Anticommuting sets for the transverse-field Ising model on an infinite decorated chain of three sites per cell

Each site has a spin ½ with Pauli matrices X, Y, Z, and a string is a product of these. H is the sum of h over all shifts of the site numbers by multiples of 3. Enclose the ground-state energy per cell, e₀, for
  (a) h = −2Z₁Z₃ − Z₂Z₃ − 4Z₂Z₆ − 4Z₃Z₄ − 2Z₃Z₅ − Z₃Z₆ − 4X₁ − 5X₂ − 4X₃
  (b) h = −3Z₁Z₃ − 4Z₂Z₃ − 3Z₂Z₆ − 3Z₃Z₄ − 4Z₃Z₅ − 3Z₃Z₆ − 3X₁ − 3X₂ − 5X₃
  (c) h = −Z₁Z₃ − Z₂Z₃ − Z₂Z₆ − Z₃Z₄ − Z₃Z₅ − Z₃Z₆ − X₁ − X₂ − X₃

Bounds are rounded outwards (lower ones down, upper ones up). Percentages come from the rounded numbers as printed.

(a) Giving each term its own lowest eigenvalue, e₀ ≥ −27. After averaging the state over shifts, a string and its shifts have the same mean. These terms anticommute:
  Z₁Z₃ with X₁, X₃
  Z₂Z₃ with X₂, X₃
  Z₂Z₆ with X₂, X₆
  Z₃Z₄ with X₃, X₄
  Z₃Z₅ with X₃, X₅
  Z₃Z₆ with X₃, X₆
A sum Σ aP of mutually anticommuting strings squares to Σ a², so it is at least −√(Σ a²). Splitting the terms into such groups,
  −4X₁ − 2Z₁Z₃ ≥ −√(16 + 4) = −2√5
  −5X₂ − 4Z₂Z₆ ≥ −√(25 + 16) = −√41
  −4X₃ − 4Z₃Z₄ ≥ −√(16 + 16) = −4√2
  −Z₂Z₃ − 2Z₃Z₅ − Z₃Z₆ ≥ −4 (term by term)
and e₀ ≥ −4 − 4√2 − 2√5 − √41 ≥ −20.5322.

Putting a = ⟨P⟩ gives Σ⟨P⟩² ≤ 1 on any such set. These inequalities can be added with weights, even where the sets overlap. The weighted sets
  4 × {Z₁Z₃, X₁}
  2 × {Z₂Z₃, X₂}
  3 × {Z₃Z₄, X₃}
  5 × {Z₃Z₄, X₄}
  3 × {Z₃Z₅, X₃}
  1 × {Z₃Z₅, X₅}
  8 × {Z₂Z₆, X₂}
  2 × {Z₃Z₆, X₃}
add up to 4⟨Z₁Z₃⟩² + 2⟨Z₂Z₃⟩² + 8⟨Z₂Z₆⟩² + 8⟨Z₃Z₄⟩² + 4⟨Z₃Z₅⟩² + 2⟨Z₃Z₆⟩² + 9⟨X₁⟩² + 11⟨X₂⟩² + 8⟨X₃⟩² ≤ 28. By Cauchy–Schwarz, with each squared coupling divided by its coefficient in that sum,
  ⟨h⟩² ≤ 28·(4/4 + 1/2 + 16/8 + 16/8 + 4/4 + 1/2 + 16/9 + 25/11 + 16/8) = 36176/99,
so e₀ ≥ −19.1159.

For an upper bound, take these blocks side by side (unnormalized, with Z = 1 on ↑), repeated every three sites:
  3|↑⟩ + |↓⟩ on site 1, with ⟨X₁⟩ = 3/5, ⟨Z₁⟩ = 4/5
  3|↑⟩ + |↓⟩ on site 2, with ⟨X₂⟩ = 3/5, ⟨Z₂⟩ = 4/5
  6|↑⟩ + |↓⟩ on site 3, with ⟨X₃⟩ = 12/37, ⟨Z₃⟩ = 35/37
A term's mean is the product of its parts' means in the blocks. This gives ⟨h⟩ = −2·(4/5)·(35/37) − (4/5)·(35/37) − 4·(4/5)·(35/37) − 4·(35/37)·(4/5) − 2·(35/37)·(4/5) − (35/37)·(35/37) − 4·(3/5) − 5·(3/5) − 4·(12/37) ≤ −17.4299.

Hence −19.1159 ≤ e₀ ≤ −17.4299, a gap of 9.7% of the trial energy's depth below the spectrum's mean (at 0). A ring of 12 sites gives −17.498 (uncertified).

(b) Term by term, e₀ ≥ −31. Grouping the terms,
  −3X₁ − 3Z₁Z₃ ≥ −√(9 + 9) = −3√2
  −3X₂ − 4Z₂Z₃ ≥ −√(9 + 16) = −5
  −5X₃ − 4Z₃Z₅ ≥ −√(25 + 16) = −√41
  −3Z₃Z₄ − 3Z₂Z₆ − 3Z₃Z₆ ≥ −9 (term by term)
and e₀ ≥ −14 − 3√2 − √41 ≥ −24.6458.

The weighted sets
  2 × {Z₁Z₃, X₁}
  2 × {Z₂Z₃, X₂}
  1 × {Z₂Z₃, X₃}
  2 × {Z₃Z₄, X₄}
  3 × {Z₃Z₅, X₃}
  2 × {Z₂Z₆, X₂}
  2 × {Z₃Z₆, X₃}
add up to 2⟨Z₁Z₃⟩² + 3⟨Z₂Z₃⟩² + 2⟨Z₂Z₆⟩² + 2⟨Z₃Z₄⟩² + 3⟨Z₃Z₅⟩² + 2⟨Z₃Z₆⟩² + 4⟨X₁⟩² + 4⟨X₂⟩² + 6⟨X₃⟩² ≤ 14. By Cauchy–Schwarz,
  ⟨h⟩² ≤ 14·(9/2 + 16/3 + 9/2 + 9/2 + 16/3 + 9/2 + 9/4 + 9/4 + 25/6) = 1568/3,
so e₀ ≥ −28√6/3 ≥ −22.8620.

For an upper bound, take these blocks side by side, repeated every three sites:
  4|↑⟩ + |↓⟩ on site 1, with ⟨X₁⟩ = 8/17, ⟨Z₁⟩ = 15/17
  7|↑⟩ + |↓⟩ on site 2, with ⟨X₂⟩ = 7/25, ⟨Z₂⟩ = 24/25
  7|↑⟩ + |↓⟩ on site 3, with ⟨X₃⟩ = 7/25, ⟨Z₃⟩ = 24/25
This gives ⟨h⟩ = −3·(15/17)·(24/25) − 4·(24/25)·(24/25) − 3·(24/25)·(24/25) − 3·(24/25)·(15/17) − 4·(24/25)·(24/25) − 3·(24/25)·(24/25) − 3·(8/17) − 3·(7/25) − 5·(7/25) ≤ −21.6365.

Hence −22.8620 ≤ e₀ ≤ −21.6365, a gap of 5.7% of the trial energy's depth below the spectrum's mean (at 0). A ring of 12 sites gives −21.682.

(c) Term by term, e₀ ≥ −9. Grouping the terms,
  −X₁ − Z₁Z₃ ≥ −√(1 + 1) = −√2
  −X₂ − Z₂Z₃ ≥ −√(1 + 1) = −√2
  −X₃ − Z₃Z₄ ≥ −√(1 + 1) = −√2
  −Z₃Z₅ − Z₂Z₆ − Z₃Z₆ ≥ −3 (term by term)
and e₀ ≥ −3 − 3√2 ≥ −7.2427.

The weighted sets
  1 × {Z₁Z₃, X₁}
  1 × {Z₂Z₃, X₂}
  1 × {Z₃Z₄, X₄}
  1 × {Z₃Z₅, X₃}
  1 × {Z₂Z₆, X₂}
  1 × {Z₃Z₆, X₃}
add up to ⟨Z₁Z₃⟩² + ⟨Z₂Z₃⟩² + ⟨Z₂Z₆⟩² + ⟨Z₃Z₄⟩² + ⟨Z₃Z₅⟩² + ⟨Z₃Z₆⟩² + 2⟨X₁⟩² + 2⟨X₂⟩² + 2⟨X₃⟩² ≤ 6. By Cauchy–Schwarz,
  ⟨h⟩² ≤ 6·(1 + 1 + 1 + 1 + 1 + 1 + 1/2 + 1/2 + 1/2) = 45,
so e₀ ≥ −3√5 ≥ −6.7083.

For an upper bound, take these blocks side by side, repeated every three sites:
  4|↑⟩ + |↓⟩ on site 1, with ⟨X₁⟩ = 8/17, ⟨Z₁⟩ = 15/17
  7|↑↑⟩ + |↑↓⟩ + |↓↑⟩ on sites 3 and 5, with ⟨X₃⟩ = ⟨X₅⟩ = 14/51, ⟨Z₃⟩ = ⟨Z₅⟩ = 49/51, ⟨Z₃Z₅⟩ = 47/51
This gives ⟨h⟩ = −(15/17)·(49/51) − (49/51)·(49/51) − (49/51)·(49/51) − (49/51)·(15/17) − 47/51 − (49/51)·(49/51) − 8/17 − 14/51 − 14/51 = −5554/867 ≤ −6.4059.

Hence −6.7083 ≤ e₀ ≤ −6.4059, a gap of 4.7% of the trial energy's depth below the spectrum's mean (at 0). A ring of 12 sites gives −6.475.